A sum of squares for free fermions on a graph of five sites and six bonds

The c are fermion operators, and n = c†c. There are N particles. Enclose the lowest eigenvalue E₀ of
  (a) H = 4n₅ + (c†₁c₂ + c†₁c₃ + c†₂c₃ + c†₂c₄ + c†₃c₄ − c†₄c₅ + h.c.); N = 3
  (b) H = 3n₂ + 3n₃ + 4n₄ − (2c†₁c₂ + 2c†₁c₃ + 2c†₂c₃ + 2c†₂c₄ + 2c†₃c₄ + 2c†₄c₅ + h.c.); N = 3

Bounds are rounded outwards (lower ones down, upper ones up). Unless stated otherwise, percentages come from the rounded numbers as printed.

(a) The aim is to write the energy as a constant plus squares A†A, whose means cannot be negative. H is unchanged by complex conjugation and the site permutation (2 3). Average the ground state over the group that these generate, and write ≃ between operators that then have equal means. Then H ≃ 4n₅ + 4c†₁c₂ + 2c†₂c₃ + 4c†₂c₄ − 2c†₄c₅. Take
  A₁ = c₁ + c₂ + 2c₃ + 3c₄ − 10c₅
    A₁†A₁ = n₁ + n₂ + 4n₃ + 9n₄ + 100n₅ + (c†₁c₂ + 2c†₁c₃ + 3c†₁c₄ − 10c†₁c₅ + 2c†₂c₃ + 3c†₂c₄ − 10c†₂c₅ + 6c†₃c₄ − 20c†₃c₅ − 30c†₄c₅ + h.c.) ≃ n₁ + 5n₂ + 9n₄ + 100n₅ + 6c†₁c₂ + 6c†₁c₄ − 20c†₁c₅ + 4c†₂c₃ + 18c†₂c₄ − 60c†₂c₅ − 60c†₄c₅
  A₂ = 7c†₁ − 7c†₄ − 2c†₅
    A₂†A₂ = 102 − 49n₁ − 49n₄ − 4n₅ + (49c†₁c₄ + 14c†₁c₅ − 14c†₄c₅ + h.c.) ≃ 102 − 49n₁ − 49n₄ − 4n₅ + 98c†₁c₄ + 28c†₁c₅ − 28c†₄c₅
  A₃ = 10c†₁ − 19c†₂ + 4c†₃ + 10c†₄ + 2c†₅
    A₃†A₃ = 581 − 100n₁ − 361n₂ − 16n₃ − 100n₄ − 4n₅ + (190c†₁c₂ − 40c†₁c₃ − 100c†₁c₄ − 20c†₁c₅ + 76c†₂c₃ + 190c†₂c₄ + 38c†₂c₅ − 40c†₃c₄ − 8c†₃c₅ − 20c†₄c₅ + h.c.) ≃ 581 − 100n₁ − 377n₂ − 100n₄ − 4n₅ + 300c†₁c₂ − 200c†₁c₄ − 40c†₁c₅ + 152c†₂c₃ + 300c†₂c₄ + 60c†₂c₅ − 40c†₄c₅
  (Σn − 3) ≃ −3 + n₁ + 2n₂ + n₄ + n₅, whose mean is 0
Let W = A₁†A₁ + 2A₂†A₂ + A₃†A₃ + 197(Σn − 3), and compare it with the energy term by term:
operator | coefficient in W | in 80H
c†₁c₂ | 6 + 300 = 306 | 320
c†₂c₃ | 4 + 152 = 156 | 160
c†₂c₄ | 18 + 300 = 318 | 320
c†₄c₅ | −60 + 2·(−28) − 40 = −156 | −160
n₅ | 100 + 2·(−4) − 4 + 197 = 285 | 320
n₁ | 1 + 2·(−49) − 100 + 197 = 0 | 0
c†₁c₄ | 6 + 2·98 − 200 = 2 | 0
c†₁c₅ | −20 + 2·28 − 40 = −4 | 0
n₂ | 5 − 377 + 197·2 = 22 | 0
c†₂c₅ | −60 + 60 = 0 | 0
n₄ | 9 + 2·(−49) − 100 + 197 = 8 | 0
1 | 2·102 + 581 + 197·(−3) = 194 | 0
So 80H ≃ W − 194 − 22n₂ − 8n₄ + 35n₅ + 14c†₁c₂ − 2c†₁c₄ + 4c†₁c₅ + 4c†₂c₃ + 2c†₂c₄ − 4c†₄c₅. As ⟨W⟩ ≥ 0 and products of n's have means in [0, 1] and the other terms in [−½, ½], E₀ ≥ (−194 − 22 − 8 − 7 − 1 − 2 − 2 − 1 − 2)/80 = −2.9875.

For an upper bound, take the state (unnormalized; a ket lists its sites' occupations, and its own creation operators stand in the order of those sites):
  4|11100⟩ − 5|11010⟩ − |11001⟩ + 5|10110⟩ + |10101⟩ − 4|01110⟩ − |01101⟩ on sites 1, 2, 3, 4 and 5, with ⟨c†₁c₂⟩ = ⟨c†₁c₃⟩ = −21/85, ⟨c†₂c₃⟩ = −26/85, ⟨c†₂c₄⟩ = ⟨c†₃c₄⟩ = −4/17, ⟨c†₄c₅⟩ = 14/85, ⟨n₅⟩ = 3/85
This gives 4·(−21/85) + 2·(−26/85) + 4·(−4/17) − 2·(14/85) = −244/85 from the hopping and 4·(3/85) = 12/85 from the site terms. So ⟨H⟩ = −232/85 ≤ −2.7294.

Hence −2.9875 ≤ E₀ ≤ −2.7294, a gap of 9.0% of the energy that the trial state gains by hopping (2.871). Numerically (uncertified) E₀ ≈ −2.7379, so the lower bound has 97% of the slack. Of the unrounded lower bound's slack in the ground state, in shares rounded to add up, the squares in turn hold 3%, 2%, under 1%, and the leftover terms 95%.

(b) Average as before. Then H ≃ 6n₂ + 4n₄ − 8c†₁c₂ − 4c†₂c₃ − 8c†₂c₄ − 4c†₄c₅. Take
  A₁ = 3c₁ − 10c₂ + 2c₃ + 8c₄ − 3c₅
    A₁†A₁ = 9n₁ + 100n₂ + 4n₃ + 64n₄ + 9n₅ − (30c†₁c₂ − 6c†₁c₃ − 24c†₁c₄ + 9c†₁c₅ + 20c†₂c₃ + 80c†₂c₄ − 30c†₂c₅ − 16c†₃c₄ + 6c†₃c₅ + 24c†₄c₅ + h.c.) ≃ 9n₁ + 104n₂ + 64n₄ + 9n₅ − 48c†₁c₂ + 48c†₁c₄ − 18c†₁c₅ − 40c†₂c₃ − 128c†₂c₄ + 48c†₂c₅ − 48c†₄c₅
  A₂ = 8c†₁ + 6c†₂ + 6c†₃ + 3c†₄ − c†₅
    A₂†A₂ = 146 − 64n₁ − 36n₂ − 36n₃ − 9n₄ − n₅ − (48c†₁c₂ + 48c†₁c₃ + 24c†₁c₄ − 8c†₁c₅ + 36c†₂c₃ + 18c†₂c₄ − 6c†₂c₅ + 18c†₃c₄ − 6c†₃c₅ − 3c†₄c₅ + h.c.) ≃ 146 − 64n₁ − 72n₂ − 9n₄ − n₅ − 192c†₁c₂ − 48c†₁c₄ + 16c†₁c₅ − 72c†₂c₃ − 72c†₂c₄ + 24c†₂c₅ + 6c†₄c₅
  A₃ = 2c†₂ + 2c†₃ + 4c†₄ + 9c†₅
    A₃†A₃ = 105 − 4n₂ − 4n₃ − 16n₄ − 81n₅ − (4c†₂c₃ + 8c†₂c₄ + 18c†₂c₅ + 8c†₃c₄ + 18c†₃c₅ + 36c†₄c₅ + h.c.) ≃ 105 − 8n₂ − 16n₄ − 81n₅ − 8c†₂c₃ − 32c†₂c₄ − 72c†₂c₅ − 72c†₄c₅
  (Σn − 3) ≃ −3 + n₁ + 2n₂ + n₄ + n₅, whose mean is 0
Let W = A₁†A₁ + A₂†A₂ + A₃†A₃ + 78(Σn − 3):
operator | in W | in 30H
c†₁c₂ | −48 − 192 = −240 | −240
c†₂c₃ | −40 − 72 − 8 = −120 | −120
c†₂c₄ | −128 − 72 − 32 = −232 | −240
c†₄c₅ | −48 + 6 − 72 = −114 | −120
n₂ | 104 − 72 − 8 + 78·2 = 180 | 180
n₄ | 64 − 9 − 16 + 78 = 117 | 120
n₁ | 9 − 64 + 78 = 23 | 0
c†₁c₄ | 48 − 48 = 0 | 0
c†₁c₅ | −18 + 16 = −2 | 0
c†₂c₅ | 48 + 24 − 72 = 0 | 0
n₅ | 9 − 1 − 81 + 78 = 5 | 0
1 | 146 + 105 + 78·(−3) = 17 | 0
So 30H ≃ W − 17 − 23n₁ + 3n₄ − 5n₅ + 2c†₁c₅ − 8c†₂c₄ − 6c†₄c₅. Thus E₀ ≥ (−17 − 23 − 5 − 1 − 4 − 3)/30 = −53/30 ≥ −1.7667.

For an upper bound, take the state:
  |11010⟩ + 3|11001⟩ + |10110⟩ + 3|10101⟩ + 3|10011⟩ + |01011⟩ + |00111⟩ on sites 1, 2, 3, 4 and 5, with ⟨c†₁c₂⟩ = ⟨c†₁c₃⟩ = 3/31, ⟨c†₂c₃⟩ = ⟨n₂⟩ = ⟨n₃⟩ = 11/31, ⟨c†₂c₄⟩ = ⟨c†₃c₄⟩ = 9/31, ⟨c†₄c₅⟩ = 6/31, ⟨n₄⟩ = 13/31
This gives −8·(3/31) − 4·(11/31) − 8·(9/31) − 4·(6/31) = −164/31 from the hopping and 6·(11/31) + 4·(13/31) = 118/31 from the site terms. So ⟨H⟩ = −46/31 ≤ −1.4838.

Hence −1.7667 ≤ E₀ ≤ −1.4838, a gap of 5.3% of the energy that the trial state gains by hopping (5.290). Numerically E₀ ≈ −1.4934, so the lower bound has 97% of the slack. The squares hold 8%, under 1%, 3%, and the leftover terms 89%.